Frustrated array of π junctions on the honeycomb lattice with second neighbours: moment bootstrap

On the infinite honeycomb lattice with second neighbours (short bonds to first and long bonds to second neighbours), each site has a phase θ and an integer charge n = −i∂/∂θ. A site has 3 short bonds and 6 long bonds. With θ_ij = θ_i − θ_j,
H = ½ Σ n_i² + 0.2 Σ_short cos θ_ij + 0.1 Σ_long cos θ_ij.
Bound the ground-state energy per site, e.

Bounds and proved ranges are rounded outwards (lower ends down, upper ends up). Gaps come from the rounded bounds.

A first lower bound is an uncertainty relation. Let C + iS = −0.2 Σ_short exp i(θ − θ_j) − 0.1 Σ_long exp i(θ − θ_j) around a site, so that C² + S² ≤ 1.44. For A = n − i(1/2)S, A†A ≥ 0 reads n² ≥ ½C − ¼S². A site's energy is at least ½n² − ½C ≥ (1/8)C² − ¼C − 0.18, so e ≥ −0.305.

Trial states give the upper bounds 0 from mean-field theory, which has n = 0; −0.0147 from a product of clusters of 4 sites.

The bootstrap works with the moments of a large periodic lattice's ground state, which stays a ground state when averaged over the space group, complex conjugation, the global phase and (θ, n) → (−θ, −n). Let 1 be a neighbour of site 0 across a short bond and 2 be a neighbour across a long bond, with a prime for another such neighbour, and average over the choices. Products are Weyl-ordered. Then
e = ½⟨n²⟩ + 0.3⟨cos(θ₀ − θ₁)⟩ + 0.3⟨cos(θ₀ − θ₂)⟩.
Minimizing this under constraints that the ground state obeys gives a lower bound. For any operators O, the matrix ⟨O†O′⟩ is positive (positivity), and ⟨[H, O]⟩ = 0 (stationarity). As no O can lower the energy, the matrix G(O, O′) = ½⟨O†[H, O′] + O′†[H, O]⟩ is positive too (stability). For example,
⟨[H, n₀ exp i(θ₀ − θ₁)]⟩ = 0.1 + 0.2⟨cos(θ₁ − θ₁′)⟩ + 0.3⟨cos(θ₁ − θ₂)⟩ − ⟨n₀n₁ cos(θ₀ − θ₁)⟩ + ⟨n₀² cos(θ₀ − θ₁)⟩ − 0.1⟨cos(2θ₀ − 2θ₁)⟩ − 0.2⟨cos(2θ₀ − θ₁ − θ₁′)⟩ − 0.3⟨cos(2θ₀ − θ₁ − θ₂)⟩ = 0
⟨[H, n₀ exp i(θ₀ − θ₂)]⟩ = 0.05 + 0.3⟨cos(θ₁ − θ₂)⟩ + ¼⟨cos(θ₂ − θ₂′)⟩ − ⟨n₀n₂ cos(θ₀ − θ₂)⟩ + ⟨n₀² cos(θ₀ − θ₂)⟩ − 0.05⟨cos(2θ₀ − 2θ₂)⟩ − 0.3⟨cos(2θ₀ − θ₁ − θ₂)⟩ − ¼⟨cos(2θ₀ − θ₂ − θ₂′)⟩ = 0
G(n, n) = −0.3⟨cos(θ₀ − θ₁)⟩ − 0.3⟨cos(θ₀ − θ₂)⟩
G(exp(iθ), exp(iθ)) = 1/2
G(n exp(iθ), n exp(iθ)) = 1/8 + (3/2)⟨n²⟩ − 0.3⟨cos(θ₀ − θ₁)⟩ − 0.3⟨cos(θ₀ − θ₂)⟩
G(exp(iθ), n exp(iθ)) = 1/4 + ⟨n²⟩

The first rung is positivity for the operators 1, n₀, and n_j and exp ±iθ_0j for the 9 neighbours j of site 0. Later rungs add stationarity and stability, which grow with the moments in use, and these groups of operators (not counting any that the first rung has):
phases (10 operators): exp iθ within one step
doubles (18 operators): exp 2iθ_ij on bonds at site 0
kicks (56 operators): exp iθ_i times 1, n_i, n_j or exp iθ_ij on the same bonds
currents (36 operators): n_i exp ±iθ_ij there
Each dual certificate is checked in interval arithmetic. Its residual is controlled by a priori bounds from ⟨n²⟩ ≤ 1.3, which holds because e is at most the energy of n = 0.

Each row keeps the earlier constraints. Where there was a choice, the first column shows the gap that each candidate would leave, and the best was taken. Gaps to −0.0147 are relative to the best trial state's gain over the state n = 0, which is 0.0147.
gap if added | added | moments | largest matrix | e ≥ | gap | seconds (other candidates excluded)
– | first rung | 23 | 29 | −0.0827 | 463% | 0.02
phases 463%, doubles 463%, kicks 216%, currents 218%, stationarity 463%, stability 463% | kicks | 90 | 56 | −0.0465 | 216% | 0.06
phases 216%, doubles 216%, currents 216%, stationarity 212%, stability 216% | stationarity | 90 | 56 | −0.0458 | 212% | 0.1
phases 212%, doubles 212%, currents 206%, stability 201% | stability | 573 | 56 | −0.0443 | 201% | 1
phases 201%, doubles 199%, currents 188% | currents | 573 | 65 | −0.0424 | 188% | 2
phases 188%, doubles 186% | doubles | 819 | 83 | −0.0421 | 186% | 5
– | phases | 819 | 83 | −0.0421 | 186% | 5
The last rung has 88 stationarity equations. Its gap is 204% without stability, 200% without stationarity, 199% without currents, 193% without kicks, 188% without doubles and still 186% without phases.

Some optimal moments of the first and last rungs follow. They are uncertified, and quantities at an optimum use their unrounded values. Extremizing a moment on the last rung, with the energy held below the best trial state's, proves a range for it. A dash marks a first-rung moment that isn't in e, or a range that wasn't calculated.
moment | first rung | last rung | proved range
⟨n²⟩ | 0.07 | 0.08 | 0.03 to 0.19
⟨cos(θ₀ − θ₁)⟩ | −0.20 | −0.16 | −0.27 to −0.02
⟨cos(θ₀ − θ₂)⟩ | −0.19 | −0.11 | −0.21 to 0.05
⟨n₀n₁⟩ | – | −0.014 | –
⟨cos(2θ₀ − 2θ₁)⟩ | – | 0.023 | –
At the last optimum, G(exp(iθ), n exp(iθ))² ≤ G(exp(iθ), exp(iθ)) G(n exp(iθ), n exp(iθ)) reads 0.327² ≤ 0.500 × 0.321. In all, −0.0421 ≤ e ≤ −0.0147. Fitted to the last rung's moments, the operator A ≈ n₀ + 0.18i Σ_short sin θ_0j + 0.1i Σ_long sin θ_0j − 0.0093i Σ_short sin 2θ_0j − 0.011i Σ_long sin 2θ_0j has ⟨A†A⟩ = 0.000026 before rounding, against 0.077 for its first term alone, so its square is a nearly tight constraint.

With kicks, stationarity, stability, currents and doubles added, at other Josephson couplings:
factor | e ≥ | trial state's e | ⟨n²⟩
1/4 | −0.0027 | −0.0010 | 0.0041 to 0.0119
1/2 | −0.0109 | −0.0041 | 0.012 to 0.055
2 | −0.140 | −0.055 | 0.06 to 0.43
4 | −0.40 | −0.26 | 0.14 to 0.65